A two-dimensional donor at the focus of a hard ellipse

Let r₁ and r₂ be the distances from z = −0.25 and z = 0.25 on the axis. An electron is kept to r₁ + r₂ < 0.75, with ψ = 0 on the boundary and H = −½∇² − 1/r₂, in effective atomic units. Enclose E, the lowest level that is odd in y, in the continuum (y, z) plane.

Bounds are rounded outwards (lower ones down, upper ones up), as are the least and greatest ratios before they are added. Gaps come from the printed numbers.

Removing the wall gives E ≥ −2/9. The disc of radius 0.125 about the nucleus fits inside, so a local-energy bound in it gives E ≤ 453.4. The disc of radius 0.625 contains the cavity, so a local-energy bound in it gives E ≥ 15.4634.

With ξ, η = (r₁ ± r₂)/0.5 and ψ = y f(ξ)g(η), 2r₁r₂(H − ε)ψ/ψ = α(ξ) + β(η), where
  αf = (1 − ξ²)f″ − 3ξf′ − (0.125εξ² + ½ξ)f,
  βg = (η² − 1)g″ + 3ηg′ + (0.125εη² − ½η)g.
For positive f and g that vanish at the wall, min α + min β ≥ 0 proves E ≥ ε, and max α + max β ≤ 0 proves E ≤ ε, since (H − ε)ψ/ψ then has one sign (Barta). Put ξ = 1 + ½t in f and η = 1 − 2t in g, with derivatives in t from now on. When a quotient's numerator and denominator are expanded in t^j(1 − t)^(n − j), it is a weighted mean of the ratios of their coefficients.

At ε = 73:
  αf = −(4t + t²)f″ − (6 + 3t)f′ − (9.625 + 9.375t + 2.28125t²)f, and a finite α needs f″(1) = −(9/5)f′(1),
  f = (1 − t)(19 − 9t) = 19 − 28t + 9t²,
  α = (−14.875 − 19.5t + 41.03125t² + 20.53125t³)/(19 − 9t),
  with ratios −14.875/19 ≈ −0.783, −64.125/48 ≈ −1.336, −42.59375/39 ≈ −1.092, 27.1875/10 ≈ 2.719.
  βg = −(t − t²)g″ − (1.5 − 3t)g′ + (8.625 − 35.5t + 36.5t²)g,
  g = 4 + 18t + 6t² − 42t³ − 10t⁴ + 39t⁵ − 9t⁶ − 3t⁷,
  β = (7.5 + 37.25t + 47.75t² − 368.25t³ + 311.25t⁴ + 874.375t⁵ − 2101.625t⁶ + 1528.125t⁷ − 222t⁸ − 109.5t⁹)/(4 + 18t + 6t² − 42t³ − 10t⁴ + 39t⁵ − 9t⁶ − 3t⁷),
  with ratios 7.5/4 ≈ 1.875, 104.75/54 ≈ 1.940, 615.75/294 ≈ 2.094, 1639/840 ≈ 1.951, 2135.5/1376 ≈ 1.552, 2130.625/1333 ≈ 1.598, 1530.625/761 ≈ 2.011, 374/248 ≈ 1.508, 73.375/43 ≈ 1.706, 4.875/3 ≈ 1.625.
Since −1.34 + 1.50 > 0, E ≥ 73.

At ε = 86:
  αf = −(4t + t²)f″ − (6 + 3t)f′ − (11.25 + 11t + 2.6875t²)f,
  f = (1 − t)(19 − 8t − 2t² + t³) = 19 − 27t + 6t² + 3t³ − t⁴,
  α = (−51.75 + 4t + 8.4375t² + 8.25t³ − 5.625t⁴ − 2.6875t⁵)/(19 − 8t − 2t² + t³),
  with ratios −51.75/19 ≈ −2.724, −254.75/87 ≈ −2.928, −493.0625/156 ≈ −3.161, −459.9375/137 ≈ −3.357, −206.5625/59 ≈ −3.501, −39.375/10 ≈ −3.938.
  βg = −(t − t²)g″ − (1.5 − 3t)g′ + (10.25 − 42t + 43t²)g,
  g = 1 + 6t + 5t² − 14t³ − 13t⁴ + 24t⁵ − 8t⁶,
  β = (1.25 + 12.5t + 29.25t² − 71.5t³ − 302.25t⁴ + 1342t⁵ − 2033t⁶ + 1368t⁷ − 344t⁸)/(1 + 6t + 5t² − 14t³ − 13t⁴ + 24t⁵ − 8t⁶),
  with ratios 1.25/1 ≈ 1.250, 22.5/14 ≈ 1.607, 151.75/75 ≈ 2.023, 436.5/198 ≈ 2.205, 304/272 ≈ 1.118, 510.5/198 ≈ 2.578, 200.75/75 ≈ 2.677, 34.5/14 ≈ 2.464, 2.25/1 ≈ 2.250.
Since −2.72 + 2.68 < 0, E ≤ 86.

Polynomials fitted to flatten α and β do better, and are checked exactly. Numerical solutions guide the fits and each ε. The ranges are taken at ε ≈ E, and gaps are relative to the rise 79.5 above the free level.
degree | range of α | range of β | lower | upper | relative gap | seconds
2 | 3.0 | 2.8 | 69 | 111 | 0.53 | 0.09
3 | 1.2 | 2.5 | 68 | 117 | 0.62 | 0.2
4 | 0.056 | 0.35 | 77.9 | 81.1 | 0.040 | 0.1
6 | 3.0e-4 | 0.021 | 79.22 | 79.38 | 0.0020 | 0.2
8 | 8.9e-7 | 7.9e-4 | 79.2936 | 79.2992 | 7.0e-5 | 0.2
11 | 6.9e-11 | 8.1e-6 | 79.296365 | 79.296423 | 7.3e-7 | 0.2
15 | 7.7e-15 | 1.3e-9 | 79.2963937706 | 79.2963937797 | 1.1e-10 | 0.3
α and β approach the separation constants −1.904 and 1.904 (uncertified).

Scaling the wall and both foci together:
focus's z | lower | upper
0.175 | 164.27184 | 164.27185
0.225 | 98.39066 | 98.39067
0.25 | 79.29639 | 79.29640
0.35 | 39.63512 | 39.63513